Laser alignment of singlet SnF₂ at 300 GW/cm²

Treat singlet SnF₂ as a rigid rotor with polarizabilities 6.07, 5.72 and 5.01 Å³ along its principal axes of inertia a, b and c (B3LYP/def2-TZVPPD), in a linearly polarized, nonresonant laser. With no angular momentum about the polarization, a state is a function of the polarization's direction n = (x, y, z) in that frame. In GHz, with L = −i n×∇ on the unit sphere, rounded rotational constants, a coupling of 0.3163 per Å³·GW/cm² and an isotropic shift dropped,

H = 10.4 L_x² + 6.31 L_y² + 3.92 L_z² − 101x² − 67y².

Ignoring nuclear spin, bound the ground level E, the distance δ to the lowest level that is odd under n → −n, and the alignment ⟨x²⟩. All claims are about this model, not about experiment.

Bounds, including derived ones, are rounded outwards (lower ones down, upper ones up). Percentages come from the printed numbers.

Write X = x², Y = y² and Z = z², so that X + Y + Z = 1. Since ‖(iL_x − w·yz)ψ‖² ≥ 0, L_x² ≥ w(Z − Y) − w²YZ for any real w, and cyclically for the other axes. The choices w = (−1.09, 3.29, −2.41) give

10.4 L_x² ≥ −11.336(Z − Y) − 12.35624YZ,
6.31 L_y² ≥ 20.7599(X − Z) − 68.300071ZX,
3.92 L_z² ≥ −9.4472(Y − X) − 22.767752XY,

so H ≥ U ≈ −70.793X − 65.111Y − 32.096Z − 12.356YZ − 68.3ZX − 22.768XY. A quadratic on a triangle is lowest at a corner, or at a stationary point of an edge or of the inside. The corners give −70.793, −65.111 and −32.096, and the stationary points −74.001 at (0.783, 0, 0.217), −73.998 at (0.625, 0.375, 0) and −74.003 at (0.717, 0.156, 0.127). Hence E ≥ −74.01, where the potential alone gives −101.

The table shows what each square is worth, with the other w's optimized again. If the w's add to zero, U is the local energy of the exponential of a quadratic form, as in Barta's method. Slack is the distance to the best upper bound below, −70.58588718, relative to the zero-point energy 30.4.

choice | bound | slack
all three free | −74.01 | 11%
sum zero: (−0.98, 3.3, −2.32) | −74.09 | 12%
without 10.4 L_x² | −75.21 | 15%
without 6.31 L_y² | −86.5 | 52%
without 3.92 L_z² | −78.85 | 27%

From above, |x|² has ⟨x²⟩ = 5/7 and energy 10.23·4/3 − 101·5/7 − 67/7, so E ≤ −68.07, too high by 8.3% of the zero-point energy. To converge, keep the spherical harmonics of one parity up to degree J (Ritz's upper bound), and among the rest replace the potential by −101. That lowers H and leaves only degree J + 2 coupled, while higher degrees lie above 3.92(J + 4)(J + 5) − 101.

J (even, odd) | E | odd level | δ | time
0, 1 | [−86, −56] | [−73.8, −63.7] | [−18, 23] | 10 ms
2, 3 | [−71.1, −69.6] | [−69.32, −69.10] | [0.2, 2.0] | 10 ms
4, 5 | [−70.589, −70.572] | [−69.2651, −69.2636] | [1.306, 1.326] | 10 ms
6, 7 | [−70.585894, −70.585830] | [−69.2648368, −69.2648332] | [1.32099, 1.32107] | 20 ms
8, 9 | [−70.58588730, −70.58588718] | [−69.264836473, −69.264836465] | [1.32105, 1.32106] | 20 ms

This passes the three squares at J = 2. Without the laser δ would be 10.23, so it is now 0.13 of that. E is concave in the coefficient 101 of −x², with slope −⟨x²⟩. It is at least −69.9119 at 100 and −71.2638 at 102, and at most −70.5858 midway. So (−69.9119 + 70.5858)/1 ≤ ⟨x²⟩ ≤ (−70.5858 + 71.2638)/1, and the a axis of singlet SnF₂ has 0.6739 ≤ ⟨x²⟩ ≤ 0.6780. The last Ritz state has means (0.676, 0.189, 0.135) for (X, Y, Z), uncertified.

Gaps and ratios use the printed bounds unless stated. Intermediate decimals and uncertified values are each rounded from full precision.